A particle in a wavy disc with the harmonics 3, 4 and 5

A hard wall follows (1.25ρ cos t, ρ sin t), with ρ = 1 + 0.05 cos 3t + 0.1 cos 4t − 0.05 cos 5t. Bound the lowest eigenvalue λ of the continuum −∇² inside.

Bounds, including those on the sums u and v, are rounded outwards (lower ones down, upper ones up). Percentages come from the printed bounds.

The area is 1.259375π, so Faber–Krahn gives λ ≥ 4.592. In polar coordinates, these two sums solve −∇²ψ = k²ψ exactly, for k = 2.16 and 2.31:

u = J₀(2.16r) − 0.05 J₁(2.16r) cos θ + 0.18 J₂(2.16r) cos 2θ + 0.44 J₃(2.16r) cos 3θ + 1.8 J₄(2.16r) cos 4θ − 4.2 J₅(2.16r) cos 5θ
v = J₀(2.31r) − 0.02 J₁(2.31r) cos θ + 0.21 J₂(2.31r) cos 2θ + 0.43 J₃(2.31r) cos 3θ + 1.3 J₄(2.31r) cos 4θ − 2.6 J₅(2.31r) cos 5θ

Along the part of the wall that symmetry doesn't repeat, with each term rounded to three decimals and left out if that gives zero:

t | r, θ | u on the wall | v on the wall
0° | 1.375, 0.0° | −0.250 − 0.018 + 0.087 + 0.134 + 0.231 − 0.173 = 0.011 | −0.314 − 0.005 + 0.102 + 0.146 + 0.203 − 0.142 = −0.010
15° | 1.324, 12.1° | −0.209 − 0.019 + 0.079 + 0.101 + 0.136 − 0.073 = 0.015 | −0.279 − 0.006 + 0.093 + 0.111 + 0.121 − 0.060 = −0.020
30° | 1.184, 24.8° | −0.077 − 0.022 + 0.053 + 0.027 − 0.023 + 0.051 = 0.009 | −0.158 − 0.008 + 0.064 + 0.030 − 0.021 + 0.042 = −0.051
45° | 1.019, 38.7° | 0.110 − 0.022 + 0.016 − 0.031 − 0.078 + 0.045 = 0.040 | 0.027 − 0.008 + 0.020 − 0.036 − 0.071 + 0.038 = −0.030
60° | 0.935, 54.2° | 0.213 − 0.017 − 0.020 − 0.055 − 0.051 = 0.070 | 0.133 − 0.007 − 0.026 − 0.064 − 0.046 = −0.010
75° | 0.984, 71.5° | 0.152 − 0.009 − 0.055 − 0.054 + 0.021 − 0.039 = 0.016 | 0.070 − 0.003 − 0.069 − 0.062 + 0.019 − 0.033 = −0.078
90° | 1.100, 90.0° | 0.015 − 0.077 + 0.112 = 0.050 | −0.069 − 0.095 + 0.101 = −0.063
105° | 1.155, 108.5° | −0.046 + 0.008 − 0.064 + 0.078 + 0.036 + 0.081 = 0.093 | −0.128 + 0.003 − 0.078 + 0.088 + 0.033 + 0.067 = −0.015
120° | 1.095, 125.8° | 0.021 + 0.015 − 0.024 + 0.080 − 0.088 + 0.001 = 0.005 | −0.063 + 0.006 − 0.030 + 0.091 − 0.080 + 0.001 = −0.075
135° | 1.019, 141.3° | 0.110 + 0.022 + 0.016 + 0.031 − 0.078 − 0.045 = 0.056 | 0.027 + 0.008 + 0.020 + 0.036 − 0.071 − 0.038 = −0.018
150° | 1.081, 155.2° | 0.037 + 0.024 + 0.049 − 0.022 − 0.017 − 0.034 = 0.037 | −0.047 + 0.009 + 0.061 − 0.025 − 0.015 − 0.028 = −0.045
165° | 1.269, 167.9° | −0.160 + 0.021 + 0.078 − 0.093 + 0.119 + 0.060 = 0.025 | −0.236 + 0.007 + 0.093 − 0.103 + 0.106 + 0.050 = −0.083
180° | 1.375, 180.0° | −0.250 + 0.018 + 0.087 − 0.134 + 0.231 + 0.173 = 0.125 | −0.314 + 0.005 + 0.102 − 0.146 + 0.203 + 0.142 = −0.008

A fine grid with a bound on the second derivative proves u ≥ 0.0048 and v ≤ −0.0056 on the whole wall. As v(0) = 1, a nodal domain of v lies inside, so λ ≤ 2.31² = 5.3361. If u were negative somewhere inside, that nodal domain would have the level 2.16², and so by Faber–Krahn an area of at least 1.239π. For r ≤ 0.15, |Jₘ(x)| ≤ (x/2)ᵐ/m! gives u ≥ J₀(0.324) − 0.011 > 0. The remaining area 1.236875π is too small. So u is positive, and by Barta λ ≥ 2.16² = 4.6656. Linear programs for the coefficients, which must leave a margin for the gaps in the grid, give:

highest order | lower | upper | gap/upper | time
0 | 3.05 | 6.64 | 54% | 0.2 s
1 | 3.05 | 6.18 | 51% | 0.3 s
2 | 3.74 | 6.14 | 39% | 0.3 s
4 | 4.54 | 5.51 | 18% | 0.4 s
7 | 4.77 | 5.22 | 8.6% | 0.7 s
11 | 4.88 | 5.09 | 4.1% | 0.8 s
17 | 4.948 | 5.023 | 1.5% | 1.2 s

The best lower bound, 4.948, beats Faber–Krahn by 7.8%.